Barta bounds for the 7hφ level of PO²²⁺ at R = 1

An electron in ℝ³ has H = −½Δ − 15/r_A − 8/r_B in atomic units, with A and B fixed 1 apart. With ξ = r_A+r_B and η = r_B−r_A, 7hφ is ρ³e^(3iφ)f(ξ)g(η), in cylindrical ρ and φ, where f has one node and g has 2 nodes. We enclose its energy E without any integral.

Bounds are rounded outwards (lower ones down, upper ones up). Gaps come from the printed bounds.

For E = −2p², 2r_Ar_B(H−E) acts on fg as the sum of
X = −(ξ²−1)∂² − 8ξ∂ + p²(ξ²−1) − 23ξ and Y = −(1−η²)∂² + 8η∂ + p²(1−η²) − 7η.
X's second eigenvalue α and Y's third β grow with p and cancel at 7hφ, so α + β ≥ 0 at some p proves E ≥ −2p². Barta's inequality, applied between the nodes, keeps them within the ranges of Xf/f and Yg/g for trial functions with the right numbers of nodes. These ratios have poles unless Xf and Yg vanish at the nodes.

From below, take p = 1.644, t = (ξ−1)/(ξ+1) in [0,1), and f = (ξ+1)^(2.996) e^(−1.644ξ)h(t). Then Xf/f has the term (3.288×6.996 − 23)ξ ≥ 0.002848, and the rest is −21.8348 − 17.9640t − [t(1−t)²h″ + (4 − 2.584t − 7.992t²)h′]/h. Put h = (t−0.5786)exp(∫v dt) with v = ℓ + (t−0.5786)(−0.359), where ℓ ≈ 0.8304 has the least degree that makes Xf vanish at 0.5786. That makes the rest
−19.0742 − 3.4934t + 6.4553t² − 4.4895t³ + 1.0032t⁴ − 0.1289t⁵,
whose turning and end values are −19.0742 at t = 0, −19.7103 at 0.48, −19.6676 at 0.80 and −19.7277 at 1. Adding the ξ term's 0.002848, α ≥ −19.725.
Put g = (η+0.227)(η−0.438)exp(∫v dη) with v = ℓ + (η+0.227)(η−0.438)(−0.015 − 0.001η), where ℓ ≈ 0.5866 + 0.1770η has the least degree that makes Yg vanish at −0.227 and 0.438. Then Yg/g = 2.7027 − 7η − 2.7027η² − (1−η²)(0.5261 + 0.1825η + 0.0121η² − 0.0065η³ − 0.0001η⁴ + (3×10⁻⁵)η⁵ + (1×10⁻⁶)η⁶) + 8η(0.5881 + 0.1803η − 0.0148η² − 0.001η³) − (−17.6193 − 2.4807η − 0.7184η² + 0.0596η³ + 0.004η⁴), the last bracket coming from differentiating the factor (η+0.227)(η−0.438). That is
19.7959 + 0.0031η − 0.0282η² + 0.0111η³ + 0.0002η⁴ − 0.0065η⁵ − 0.0001η⁶ + (3×10⁻⁵)η⁷ + (1×10⁻⁶)η⁸,
whose turning and end values are 19.7602 at η = −1, 19.7960 at 0.06 and 19.7755 at 1. So β ≥ 19.760, α + β ≥ 0.035, and E ≥ −2(1.644)² ≥ −5.406. Here and below, coefficients are shown rounded, but each step and value uses the exact ones.

From above, take p = 1.64, and f = (ξ+1)^(3.012) e^(−1.64ξ)h(t). Then Xf/f has the term (3.28×7.012 − 23)ξ ≤ −0.00064, and the rest is −21.9274 − 18.1081t − [t(1−t)²h″ + (4 − 2.536t − 8.024t²)h′]/h. Put h = (t−0.5801)exp(∫v dt) with v = ℓ + (t−0.5801)(−0.612), where ℓ ≈ 0.8376 has the least degree that makes Xf vanish at 0.5801. That makes the rest
−19.8024 − 1.8194t + 6.9746t² − 7.7910t³ + 2.2088t⁴ − 0.3745t⁵,
whose turning and end values are −19.8024 at t = 0, −19.9472 at 0.18, −19.8056 at 0.57 and −20.6040 at 1. Adding the ξ term's −0.00064, α ≤ −19.803.
Put g = (η+0.227)(η−0.438)exp(∫v dη) with v = ℓ + (η+0.227)(η−0.438)(−0.015 − 0.001η), where ℓ ≈ 0.5866 + 0.1770η has the least degree that makes Yg vanish at −0.227 and 0.438. Then Yg/g = 2.6896 − 7η − 2.6896η² − (1−η²)(0.5261 + 0.1825η + 0.0121η² − 0.0065η³ − 0.0001η⁴ + (3×10⁻⁵)η⁵ + (1×10⁻⁶)η⁶) + 8η(0.5881 + 0.1803η − 0.0148η² − 0.001η³) − (−17.6193 − 2.4807η − 0.7184η² + 0.0596η³ + 0.004η⁴)
= 19.7828 + 0.0031η − 0.0150η² + 0.0111η³ + 0.0002η⁴ − 0.0065η⁵ − 0.0001η⁶ + (3×10⁻⁵)η⁷ + (1×10⁻⁶)η⁸,
whose turning and end values are 19.7602 at η = −1, 19.7830 at 0.12 and 19.7755 at 1. So β ≤ 19.783, α + β ≤ −0.02, and E ≤ −2(1.64)² ≤ −5.379.

At p = 1.644, α's floor −19.725 becomes −23.93 with the node 0.5786 at 0.5686, −21.77 with the node 0.5786 at 0.5886 and −19.83 without the coefficient −0.359. At p = 1.644, β's floor 19.760 becomes 16.91 with the node −0.227 at −0.277, 11.47 with the node −0.227 at −0.177, 10.38 with the node 0.438 at 0.388, 16.12 with the node 0.438 at 0.488, 19.62 without the coefficient −0.015 and 19.769 without the coefficient −0.001. A floor can rise here because the certificate's numbers were rounded. Without (ξ+1)^(2.996), Xf/f would fall like −9.848ξ and give no bound.

Tuning p, the nodes and the polynomials in the two exponents, of the listed degrees in t and η, gives these bounds on E. It starts from a fit to the finite-difference results below. The slack is how far the floors lie under α and β at the true p.
degrees | lower | upper | gap/(−E) | slack under α, β | time
1, 2 | −5.42 | −5.19 | 4.3% | 0.1, 0.05 | 80 ms
1, 3 | −5.41 | −5.20 | 3.9% | 0.1, 0.0008 | 0.1 s
2, 4 | −5.395 | −5.383 | 0.22% | 0.03, 0.0002 | 0.1 s
2, 5 | −5.395 | −5.383 | 0.22% | 0.03, 4×10⁻⁶ | 0.1 s
3, 6 | −5.3909 | −5.3890 | 0.035% | 0.001, 1×10⁻⁶ | 0.1 s
4, 8 | −5.390704 | −5.390609 | 0.0018% | 0.0003, <10⁻⁶ | 0.2 s
5, 10 | −5.390664 | −5.390646 | 0.00033% | 2×10⁻⁵, <10⁻⁶ | 0.2 s

Finite differences, uncertified, give E ≈ −5.39066 and α = −β ≈ −19.78, with f vanishing at t ≈ 0.579 and g vanishing at η ≈ −0.227 and 0.438.